Is there a gap in a weighted Fredkin chain?

Each site of an infinite chain has the states |u⟩, |d⟩, and H = Σhᵢ, where hᵢ acts on 3 consecutive sites as P₁ + 2P₂ + P₃, with orthogonal projectors on
P₁: |udu⟩ − 4|uud⟩
P₂: 2|dud⟩ − |udd⟩
P₃: |uuu⟩
Bound Δ, the infimum of the positive spectrum over all finite defects and domain walls between zero-energy states.

All bounds are rounded outwards (lower ones down, upper ones up). The percentage width comes from the printed bounds, as does the percentage after “at least”, which is rounded down.

The moves conserve the count N(d). Up to period 3, the repeating pattern on which no term acts is d.

Upper bounds. H maps a finite defect in such patterns only to other shapes and positions of it, and any positive level among these is at least Δ (z is the Bloch phase per step, tried at ±1). A search of hundreds of defects for low levels gave this example:
- …ddd u ddd… only hops, in steps of 1. On it 5H = 10 − 4z − 4z⁻¹. At z = 1 this is 2/5.

On 4 sites, h₁+h₂ splits the strings on which it acts into connected classes:
uuuu: 2
uuud uudu uduu: [[33,−4,0], [−4,17,−4], [0,−4,1]]/17, characteristic polynomial (x − 1)(289x² − 578x + 1), eigenvalues (17 − 12√2)/17, 1, (17 + 12√2)/17
uudd udud: [[114,−88], [−88,141]]/85, characteristic polynomial 85x² − 255x + 98, eigenvalues 0.453, 2.55
uddu duud dudu: [[34,0,−68], [0,80,−20], [−68,−20,141]]/85, characteristic polynomial x(85x² − 255x + 162), eigenvalues 0, 0.913, 2.09
uddd dudd ddud: [[2,−4,0], [−4,10,−4], [0,−4,8]]/5, eigenvalues 0, 6/5, 14/5
duuu: 1

On 5 sites, h₁+h₂+h₃ has these classes:
uuuuu: 3
uuuud uuudu uuduu uduuu: [[50,−4,0,0], [−4,34,−4,0], [0,−4,17,−4], [0,0,−4,18]]/17, characteristic polynomial (x − 2)(289x³ − 1445x² + 2008x − 820), eigenvalues 0.765, 1.24, 2, 3.00
uuudd uudud uuddu uduud ududu: [[199,−88,0,0,0], [−88,221,0,−20,0], [0,0,114,0,−88], [0,−20,0,85,−20], [0,0,−88,−20,146]]/85, eigenvalues 0.433, 0.962, 1.48, 2.60, …
uuddd ududd uddud duudd dudud: [[114,−88,0,0,0], [−88,175,−68,0,0], [0,−68,170,0,−68], [0,0,0,114,−88], [0,0,−68,−88,277]]/85, eigenvalues 0.400, 0.829, 1.68, 3.04, …
udduu duuud duudu duduu: [[34,0,0,−68], [0,165,−20,0], [0,−20,85,−20], [−68,0,−20,141]]/85, characteristic polynomial 1445x⁴ − 7225x³ + 11429x² − 5523x + 2, eigenvalues 0.000362, 0.918, 1.98, 2.11
udddu duddu dduud ddudu: [[34,−68,0,0], [−68,170,0,−68], [0,0,80,−20], [0,−68,−20,141]]/85, characteristic polynomial x(425x³ − 2125x² + 3088x − 1348), eigenvalues 0, 0.844, 1.33, 2.83
udddd duddd ddudd dddud: [[2,−4,0,0], [−4,10,−4,0], [0,−4,10,−4], [0,0,−4,8]]/5, characteristic polynomial x(x − 2)(25x² − 100x + 68), eigenvalues 0, (10 − 4√2)/5, 2, (10 + 4√2)/5
duuuu: 2
dduuu: 1

A short certificate, checked exactly, is M = 0.2{h₁,h₂} + 0.63{h₂,h₃} + 0.17{h₃,h₄} + 0.7{h₁,h₃} + 0.3{h₂,h₄} + {h₁,h₄} + ΣᵢΣ_P aᵢ(P) g(P) Pᵢ ≥ 0, where h = Σg(P) P:
projector | g | a₁, a₂, a₃, a₄ | g − Σa
P₁ | 1 | 0.08, 0.35, 0.15, 0.04 | 0.38
P₂ | 2 | 0.15, 0.65, 0.7, 0.12 | 0.38
P₃ | 1 | −0.1, −0.95, 1.6, 0.07 | 0.38
The anticommutators have total weight 1 at each distance up to 3, as in H², and farther terms commute and have products ≥ 0. So the translates of M add up to at most H² − 0.38H, and Δ ≥ 0.38.

Lower bounds. Let εₘ be the least nonzero level of m consecutive terms with open ends. Terms more than 2 apart commute, so their products are ≥ 0, and ‖h‖ ≤ 2. Squaring the block and adding its translates, as Knabe did, then gives Δ ≥ (mεₘ − 2² × 2)/(m − 2), which no length below makes positive. More flexibly, a semidefinite program makes Σᵢⱼhᵢhⱼ/(m − |i − j|) − γΣhᵢ/m + Y⊗1 − 1⊗Y ≥ 0 on the block, where Y acts on the excited states of m − 1 terms, within each class of strings that they connect. Over all translates Y cancels and only distant products are missing, so H² ≥ γH and Δ ≥ γ.
m | largest matrix | εₘ ≥ | in the class of | unknowns in Y | γ | seconds
3 | 5 | 0.000362 | udduu | 17 | 0.399999 | 0.03
4 | 9 | 0.00008 | uddduu | – | not run | <0.01
5 | 14 | 0.00002 | udddduu | – | not run | 0.01
6 | 28 | 0.000005 | uddddduu | – | not run | 0.02
7 | 48 | 0.000001 | udddddduu | – | not run | 0.03
8 | 90 | 0.0000003 | uddddddduu | – | not run | 0.05
9 | 165 | 0.00000008 | udddddddduu | – | not run | 0.1

What mattered at m = 3. Each version of that inequality is limited by a worst block state (uncertified), whose products at distance 0, 1, … add up to about the best γ, in units of its energy. With Y = 0 it has <1, 50, 50% of its energy on successive terms, whereas Y forces equal shares.
version | % of its energy in the leading parts of h | products by distance | γ
Y = 0 | P₁: 53, P₃: 47, the rest: <1 | 1.001, −1.501, ≈0 | none
full | P₂: 100 | 2.000, −1.600, ≈0 | 0.399999

So 0.399999 ≤ Δ ≤ 2/5, a width of under 0.001% of the upper bound. The level ε₉ ≤ 0.00000009, with ≈0, ≈0, ≈0, ≈0, ≈0, ≈0, <1, 50, 50% of its energy on successive terms, lies at least 99% below Δ: the ends put it inside the bulk gap.